Deep tunnelling of CD₃ in 2-(methylthio)pyridine

The CD₃ group of 2-(methylthio)pyridine (SMILES CSc1ccccn1), with the dihedral N–C–S–C near 0°, turns about its C–S bond. In cm⁻¹, on 2π-periodic functions,

H = −2.66 d²/dφ² + V, V = 483(1 − cos 3φ)/2 + 39(1 − cos 6φ)/2.

V was fitted to MP2/def2-TZVP energies along a relaxed scan, and F = 2.66 comes from the reduced moment of inertia; the rounded numbers define H.

The ground state, of energy E₀, has period 2π/3. The lowest level whose state gains a phase exp(2πi/3) over that angle lies higher by δ. Bound δ without subtracting two energies. All claims are about this model, not about experiment.

Bounds on E₀, δ and the integrals M and R are rounded outwards (lower ones down, upper ones up), but the tabulated q± and ψ± to the nearest. Ratios, percentages and bounds on δ come from the printed numbers.

Put θ = 3φ, let ψ be the ground state, and write M = ∫ψ² dθ and R = ∫ψ⁻² dθ over one period. Write the other state as fψ, with f(θ + 2π) = exp(2πi/3)f(θ). Then δ = min 23.94∫ψ²|f′|²/∫ψ²|f|². Over any period f changes by √3|f|, so by Cauchy–Schwarz 3|f|² ≤ R∫ψ²|f′|², and δ ≥ 71.82/(MR). Since 4·39 < 483, V rises all the way from θ = 0 to π, and ψ falls. Now try f = 1 + (exp(2πi/3) − 1)t, with t(θ) = R⁻¹∫₀^θ ψ⁻². It has |f|² = 1 − 3t(1 − t), and ψ²t ≤ θ/R up to π, so ∫ψ²|f|² ≥ M − 3π²/R and δ ≤ 71.82/(MR − 3π²).

A rough E₀ is enough. With c = cos θ, exp(2.42c) has local energy 140.2978 − 183.5652c + 101.2022c² ≥ 57, which is Barta's lower bound. The state cos^10(θ/2) has ⟨c⟩ = 10/11 and energy 23.94·10²/76 + 483/22 + 39·21/(11·12) ≈ 31.50 + 21.95 + 6.20. So 57 ≤ E₀ ≤ 59.7.

Start at the barrier top with ψ = 1, ψ′ = 0, and follow ψ″ = qψ, q = (V − E₀)/23.94, into the well. By Sturm's comparison a larger q makes ψ larger. On 6 steps of 30°, use q₊ = (max V − 57)/23.94 or q₋ = (min V − 59.7)/23.94, with values of ψ± at each step's end:

θ | V | q₋ | q₊ | ψ₋ | ψ₊
180° to 150° | 483.0 to 460.4 | 16.74 | 17.79 | 4.32 | 4.61
150° to 120° | 460.4 to 391.5 | 13.86 | 16.85 | 31.3 | 39.6
120° to 90° | 391.5 to 280.5 | 9.223 | 13.97 | 171 | 294
90° to 60° | 280.5 to 150.0 | 3.772 | 9.336 | 590 | 1610
60° to 30° | 150.0 to 42.1 | −0.7350 | 3.885 | 1150 | 5640
30° to 0° | 42.1 to 0.0 | −2.494 | −0.6222 | held | 11100

The first entries are cosh(4.091π/6) and cosh(4.218π/6). ψ₋ is held constant from the step on which it would turn down, since the true ψ keeps rising. Integrating exactly, M ≤ 2∫ψ₊² ≤ 9.24×10⁷ and R ≤ 2∫ψ₋⁻² ≤ 0.490, which already proves δ ≥ 1.58×10⁻⁶ cm⁻¹. The table refines the steps, and its starred rows use 59.221 ≤ E₀ ≤ 59.223, from 11 plane waves and a Schur complement.

steps | M | R | δ | upper/lower | time
6 | [2370000, 9.24×10⁷] | [0.474, 0.490] | [1.58×10⁻⁶, 6.40×10⁻⁵] | 41 | <1 ms
20 | [9750000, 3.10×10⁷] | [0.4748, 0.4785] | [4.84×10⁻⁶, 1.56×10⁻⁵] | 3.2 | 2 ms
100 | [1.50×10⁷, 2.06×10⁷] | [0.4752, 0.4772] | [7.30×10⁻⁶, 1.01×10⁻⁵] | 1.38 | 8 ms
500 | [1.63×10⁷, 1.90×10⁷] | [0.4754, 0.4771] | [7.92×10⁻⁶, 9.27×10⁻⁶] | 1.17 | 40 ms
2500 | [1.66×10⁷, 1.87×10⁷] | [0.4754, 0.4770] | [8.05×10⁻⁶, 9.11×10⁻⁶] | 1.13 | 200 ms
2500* | [1.695×10⁷, 1.710×10⁷] | [0.476696, 0.476712] | [8.810×10⁻⁶, 8.889×10⁻⁶] | 1.0090 | 200 ms
20000* | [1.7015×10⁷, 1.7035×10⁷] | [0.4767024, 0.4767054] | [8.844×10⁻⁶, 8.855×10⁻⁶] | 1.0012 | 1.4 s

At 2500 steps the rough E₀ accounts for 93% of ln(upper/lower). In the end E₀ is known to 0.002 cm⁻¹ and δ to 1.1×10⁻⁸, or 0.12% of itself; subtraction would need both levels to 10 digits (uncertified, it gives 8.8491×10⁻⁶). Half a tunnelling period of the CD₃ group in 2-(methylthio)pyridine is about 1.9×10⁻⁶ s. Mathieu's deep-well formula 143.64·√(2/π)·s^(3/4)·exp(−4√s), with s = 483/23.94 ≈ 20.1754 and the term 39(1 − cos 6φ)/2 ignored, gives 1.72×10⁻⁵, or 1.94 times the lower bound.

Gaps and ratios use the printed bounds unless stated. Intermediate decimals and uncertified values are each rounded from full precision. The final bounds are the row with 20000 steps, and the worked staircase is the first row.